Spin conditions in density-matrix bounds: FNP with N–F at 1.6 Å, (7e, 6o)

The model geometry is Cs, with these bond lengths in Å: N–F 1.37; P–N 1.57. Angle: P–N–F 123°. From there N–F is set to 1.6 Å, the pieces moving rigidly. H is the Coulomb Hamiltonian of 7 electrons in the 6 natural orbitals of a ²A′ CASSCF/cc-pVDZ solution, with 12 inner orbitals (10 a′, 2 a″) kept full. This finite model is defined by its integrals in double precision, and its lower bounds say nothing about the continuum.

Orbitals (Cs labels; main atomic weights):
1 (a′): on N; N 2p 50%, N 2s 32%
2 (a′): σ(N–F); F 2p 45%, N 2p 42%
3 (a″): π(P–N); N 2p 57%, P 3p 42%
4 (a′): mixed; P 3p 64%, F 2p 22%
5 (a″): π*(P–N); P 3p 56%, N 2p 42%
6 (a′): σ*(N–F); N 2p 52%, F 2p 26%

The determinant Φ with occupations |222100⟩ and unpaired spins up lies at −494.4441 hartree. E is H's lowest doublet eigenvalue, in millihartree (mEh) from there, and −E will be called the correlation energy. How much does each way of imposing the spin tighten the lower bound, and can the bounds order the doublet and the quartet of this H?

Energy bounds are rounded outwards (lower ones down, upper ones up). The gaps and percentages that follow come from the printed numbers.

⟨H⟩ is linear in the one- and two-electron density matrices (the moments), so its minimum under conditions that every state obeys is a lower bound, here certified in interval arithmetic. The minimizing moments are called the optimum. With annihilators a, occupations n = a†a and their total N, ⟨B†B⟩ ≥ 0 for any linear combination B of monomials aa (D), a†a† (Q) or a†a (G). For aaa (T1) or a†aa (T2), the three-electron terms cancel in ⟨B†B + BB†⟩ ≥ 0. T2′ is ⟨B†B + CC†⟩ ≥ 0, where C is of type a†aa and B adds single annihilators to it.

Full CI (108 ²A′ functions) gives a state Ψ with the leading weights |222100⟩ 0.863, |220120⟩ 0.038, |212101⟩ 0.029, |202102⟩ 0.023, |211111⟩ 0.0088, |121210⟩ 0.0083 and occupations 1.978, 1.890, 1.887, 1.012, 0.117, 0.115. Ψ proves E ≤ −124.410 and is numerically exact, so a lower bound's gap to that is its own slack. The lowest quartet (⁴A′, led by |221110⟩ 0.901, |211111⟩ 0.028) is at most 29.284 and the lowest sextet (⁶A′, led by |211111⟩ 0.600, |121111⟩ 0.382) is at most 250.9.

With only ⟨X(N − 7)⟩ = 0, for X = 1 or a†a, every spin is admitted. ⟨X(S_z − 1/2)⟩ = 0 admits every S ≥ 1/2. ⟨S²⟩ = 3/4 can also be put on spin-averaged moments. One can also fix ⟨S²⟩ together with any S_z of the doublet. In the top component, S_z = 1/2, which is Ψ's and has 4 ↑ and 3 ↓ electrons, ⟨S₋S₊⟩ = 3/4 − 1/2×3/2 = 0, so ⟨XS₊⟩ = 0 as well.

Lower bounds on E, with gaps over the correlation energy (– was not run):
imposed | moments | DQG | DQG+T1 | DQG+T1+T2′ | seconds | ⟨S²⟩ at DQG
no spin | 204 | −145.4 (17%) | −134.51 (8.1%) | −126.250 (1.5%) | 0.2/0.3/1.1 | 0.63
S², averaged | 204 | −144.22 (16%) | −133.44 (7.3%) | −126.219 (1.5%) | 0.1/0.2/1.1 | 0.75
S_z = 1/2 alone | 500 | −134.07 (7.8%) | −128.66 (3.4%) | – | 0.4/0.8 | 0.77
S², S_z = 1/2, S₊ | 500 | −133.68 (7.5%) | −128.49 (3.3%) | −125.172 (0.61%) | 0.5/0.9/4.8 | 0.75

The top component closes 53% of the averaged DQG gap.

With S_z = 1/2 alone, the DQG optimum breaks ⟨XS₊⟩ = 0 for X = a†₄↓a₄↑.
term of XS₊ | Ψ | that optimum
a†₁↑a†₄↓a₄↑a₁↓ | 0.000 | −0.001
a†₂↑a†₄↓a₄↑a₂↓ | −0.010 | −0.012
a†₃↑a†₄↓a₄↑a₃↓ | −0.001 | 0.002
n₄↓ − n₄↑n₄↓ | 0.023 | 0.040
a†₄↓a†₅↑a₅↓a₄↑ | −0.001 | 0.001
a†₄↓a†₆↑a₆↓a₄↑ | −0.011 | −0.012
sum | 0.000 | 0.018

Even in the top component, the DQG optimum violates T1, for example on orbitals 1 [on N], 3 [π(P–N)] and 5 [π*(P–N)]. Take B₁ = a₅↓a₁↓a₁↑ and B₂ = a₅↓a₃↓a₃↑ (braces are anticommutators).
rounded mean of | Ψ | DQG
{B₁†, B₁} = n₁↑n₁↓n₅↓ + (1−n₁↑)(1−n₁↓)(1−n₅↓) = 1 − n₁↑ − n₁↓ − n₅↓ + n₁↑n₁↓ + n₁↑n₅↓ + n₁↓n₅↓ | 0.0516 | 0.0545
{B₂†, B₂} = n₃↑n₃↓n₅↓ + (1−n₃↑)(1−n₃↓)(1−n₅↓) | 0.0020 | −0.0011
{B₁†, B₂} = [n₅↓ + (1−n₅↓)]a†₁↑a†₁↓a₃↓a₃↑ = a†₁↑a†₁↓a₃↓a₃↑ | 0.0080 | 0.0124
The last column's −0.0011 for B₂ is already impossible, and the cross term makes it worse. For B = B₁ − 3B₂, ⟨B†B + BB†⟩ = 0.0545 − 9×0.0011 − 6×0.0124 = −0.0298, against 0.0216 in Ψ. Alone, this 2×2 block gives E ≥ −133.55, closing 1.4% of the gap.

There too, the DQG optimum violates T2, for example on orbitals 2 [σ(N–F)], 3 [π(P–N)], 5 [π*(P–N)] and 6 [σ*(N–F)]. Take B₁ = a†₆↑a₅↓a₅↑ and B₂ = a†₂↓a₅↓a₃↓.
rounded mean of | Ψ | DQG
{B₁†, B₁} = n₅↑n₅↓(1−n₆↑) + (1−n₅↑)(1−n₅↓)n₆↑ = n₆↑ + n₅↑n₅↓ − n₅↑n₆↑ − n₅↓n₆↑ | 0.1007 | 0.0940
{B₂†, B₂} = (1−n₂↓)n₃↓n₅↓ + n₂↓(1−n₃↓)(1−n₅↓) | 0.0047 | 0.0009
{B₁†, B₂} = [n₅↓ + (1−n₅↓)]a†₂↓a†₅↑a₆↑a₃↓ = a†₂↓a†₅↑a₆↑a₃↓ | −0.0132 | −0.0175
In the last column the cross term's size exceeds the Cauchy–Schwarz limit √(0.0940×0.0009) = 0.0092. For B = B₁ + 4B₂, ⟨B†B + BB†⟩ = 0.0940 + 16×0.0009 − 8×0.0175 = −0.0316, against 0.0703 in Ψ. Alone, this 2×2 block gains next to nothing.

With averaged moments, the DQG optimum violates T1, for example on orbitals 2 [σ(N–F)], 4 [mixed] and 6 [σ*(N–F)]. For B = a₆↑a₄↑a₂↑, {B†, B} = n₂↑n₄↑n₆↑ + (1−n₂↑)(1−n₄↑)(1−n₆↑) = 1 − n₂↑ − n₄↑ − n₆↑ + n₂↑n₄↑ + n₂↑n₆↑ + n₄↑n₆↑ has the mean 0.002 in the averaged Ψ, but −0.008 in that optimum.

The quartet is bounded with averaged moments and ⟨S²⟩ = 15/4. With the top component's bounds and the two trial energies, that encloses its height above the doublet.
conditions | quartet ≥ | at least | at most
DQG | −12.1 | −12.1 − (−124.410) = 112.310 | 29.284 − (−133.68) = 162.964
DQG+T1 | 3.9 | 3.9 − (−124.410) = 128.310 | 29.284 − (−128.49) = 157.774
DQG+T1+T2′ | 8.6 | 8.6 − (−124.410) = 133.010 | 29.284 − (−125.172) = 154.456
DQG proves that the doublet is the lower of the two in these orbitals, and the last rung pins the splitting to a width of 21.446, or 14% of the trial energies' difference.